Ground-state phase diagram of the hard-core lattice gas on the centred rectangular lattice

The infinite centred rectangular lattice consists of the integer points (x, y) with x + y even, with metric R² = x² + 2y². Each site has an occupation n = 0 or 1, and H = Σ V nᵢnⱼ − Σ μ nᵢ, counting each pair once, with couplings labelled by symmetry class. No two particles may form a pair of class 1.

class | R² | example | pairs per site
1 | 3 | (0,0) to (1,1) | 2
2 | 4 | (0,0) to (2,0) | 1
4 | 11 | (0,0) to (3,1) | 2

Bound the ground-state energy per site, E₀, for all real V₂, V₄ and μ.

With spatial averages θ = ⟨n⟩ and P = ⟨nᵢnⱼ⟩, the energy per site is E = −μθ + V₂P₂ + 2V₄P₄. An inequality that holds in every state of a small cluster can be averaged over all the cluster's symmetry images. That makes it a linear constraint on these moments in any configuration, periodic or not. Below, a, b, c, … are the values on a cluster's sites, in order, and brackets give the classes of their pairs.

On the triangle a (−2,0), b (0,0), c (1,1) [bc excluded; ab in class 2; ac in 4], the integer N = b+c−a has ⟨N⟩ = θ and ⟨N²⟩ = 3θ − 2P₂ − 2P₄, so N(N−1) ≥ 0 gives L₁ = θ − P₂ − P₄ ≥ 0.
On the parallelogram a (0,0), b (2,0), c (−1,1), d (1,1) [ac, ad, bd excluded; ab, cd in 2; bc in 4], N = a+b+c+d has ⟨N⟩ = 4θ and ⟨N²⟩ = 4θ + 4P₂ + 2P₄, so (N−1)(N−2) ≥ 0 gives L₂ = 1 − 4θ + 2P₂ + P₄ ≥ 0.

These, with the obvious P₂ ≥ 0 and P₄ ≥ 0, enclose a polytope with 4 vertices. As E is linear, its least value at a vertex bounds E₀ from below.

vertex | k with Lₖ = 0 | θ | P₂ | P₄ | E
I | 1 | 0 | 0 | 0 | 0
II | 1, 2 | 1/2 | 1/2 | 0 | (V₂ − μ)/2
III | 1, 2 | 1/3 | 0 | 1/3 | (2V₄ − μ)/3
IV | 2 | 1/4 | 0 | 0 | −μ/4

Periodic structures realize these:
I: the empty lattice.
II: particles only where x ≡ 0 mod 2 (2-site cell).
III: particles only where x ≡ 0 mod 3 (3-site cell).
IV: particles only at (0,0), with periods (2,2), (2,−2) (4-site cell).

As all 4 are realized, the bound is always exact. A realized vertex is a ground state wherever no adjacent vertex (in brackets) is lower:
I: V₂ ≥ μ (II), 2V₄ ≥ μ (III), μ ≤ 0 (IV).
II: μ ≥ V₂ (I), 4V₄ + μ ≥ 3V₂ (III), μ ≥ 2V₂ (IV).
III: μ ≥ 2V₄ (I), 3V₂ ≥ 4V₄ + μ (II), μ ≥ 8V₄ (IV).
IV: μ ≥ 0 (I), 2V₂ ≥ μ (II), 8V₄ ≥ μ (III).

The last table starts from the box in which each moment has its own range, and admits the Lₖ by cluster size. It counts the region's vertices and those that a structure realizes. The searches whose results were kept took under 0.01 s, with candidate clusters and inequalities already listed.

inequalities | vertices | realized | relative volume
none | 8 | 1 | 144
up to 3 sites | 4 | 1 | 24.0
up to 4 sites | 4 | 4 | 1.00